Casimir inequalities for a spin-½ Heisenberg strip with three sites, one square and one hexagon per cell

Each cell n ∈ ℤ has spins aₙ, bₙ and cₙ of length ½ (ħ = 1), and

H = Σₙ [4 (aₙ·aₙ₊₁ + bₙ·bₙ₊₁ + bₙ·cₙ₊₁ + cₙ·aₙ₊₂) − 3 aₙ·bₙ₊₁].

Bound the ground-state energy per cell, e, in exact rationals by adding angular momenta.

Bounds and percentage ranges are rounded outwards (lower ends down, upper ends up), but a fraction's decimal after ≈ is rounded to the nearest. The gap and percentages come from the printed bounds.

Averaged over n, let x = ⟨aₙ·aₙ₊₁ + bₙ·bₙ₊₁⟩/2, y = ⟨aₙ·bₙ₊₁⟩ and z = ⟨bₙ·cₙ₊₁ + cₙ·aₙ₊₂⟩/2, so that e = 8x − 3y + 8z. A block here is two groups of spins, with one coupling inside each and one between them. The pairs in a group of total length A add up to [A(A + 1) − Σs(s + 1)]/2, and groups of lengths A ≥ B have a scalar product in [−B(A + 1), AB]. A block's lowest level, averaged over its images under the lattice's symmetries, is a linear inequality on the means, and a linear program combines these.

Single bonds give x ≥ −3/4, y ≤ 1/4 and z ≥ −3/4, so e ≥ −6 − 3/4 − 6 = −51/4 = −12.75.

Blocks of three spins:
- b₁·(b₂ + c₂) ≥ −½×(1 + 1), so x + z ≥ −1 (the last optimum had −3/2).
Then e = 8(x + z) − 3y ≥ −8 − 3/4 = −35/4 = −8.75. An optimal point is x = −1/2, y = 1/4, z = −1/2.

Blocks of up to four spins:
- b₂·(b₁ + b₃ + c₃) ≥ −½×(3/2 + 1), so 2x + z ≥ −5/4 (was −3/2).
- c₂·(b₁ + a₄) ≥ −½×(1 + 1), so z ≥ −1/2.
Then e = 4(2x + z) − 3y + 4z ≥ −5 − 3/4 − 2 = −31/4 = −7.75. An optimal point is x = −3/8, y = 1/4, z = −1/2. Such blocks of five or six gain nothing in x, y and z alone.

All two-group blocks of up to six among nine consecutive spins (ordered a₁, b₁, c₁, a₂, …), with 16 unknowns, stay at −31/4.

From above, take products of blocks in which two groups at full length are coupled to their least total spin. The projection theorem gives the moments, and a bond between blocks has their product. Periods of 1, 2 and 3 cells were searched.
- Single spins, repeated every two cells: point a₁, b₂, c₂ up and b₁, c₁, a₂ down. Then x = −1/4, y = 1/4 and z = −1/4, so e ≤ −19/4 = −4.75.
- Pairs: nothing lower was found.
- Up to five spins, repeated every two cells: couple b₁ + a₄ (spin 1) with c₂ to total spin ½, pointing down, so that, for example, ⟨b₁·c₂⟩ = −1/2, ⟨bᶻ₁⟩ = −1/3 and ⟨cᶻ₂⟩ = 1/6; likewise b₂ + a₅ with c₃, pointing up. Then x = −1/9, y = 1/9 and z = −1/2, so e ≤ −47/9 ≈ −5.2222.

Numerically, locally translation-invariant density matrices on 11 spins certify e ≥ −7.001 (1 s for the best cluster tried), and a matrix-product state of bond dimension 32 certifies e ≤ −6.531 (1 s). The gap between the rational bounds −31/4 and −47/9 is 2.53, about 39% of |e| ≈ 6.531. By the numerical bounds, the rational lower bound's own error is 29 to 49% of that gap.

The matrix-product state has x = −0.330, y = 0.166 and z = −0.424 (uncertified). Its excess over −31/4, which includes its own error, is the sum of each inequality's slack times its multiplier:

inequality | slack | multiplier | product
2x + z ≥ −5/4 | 0.166 | 4 | 0.664
y ≤ 1/4 | 0.084 | 3 | 0.252
z ≥ −1/2 | 0.076 | 4 | 0.304

These products, from the rounded means, add up to 1.220.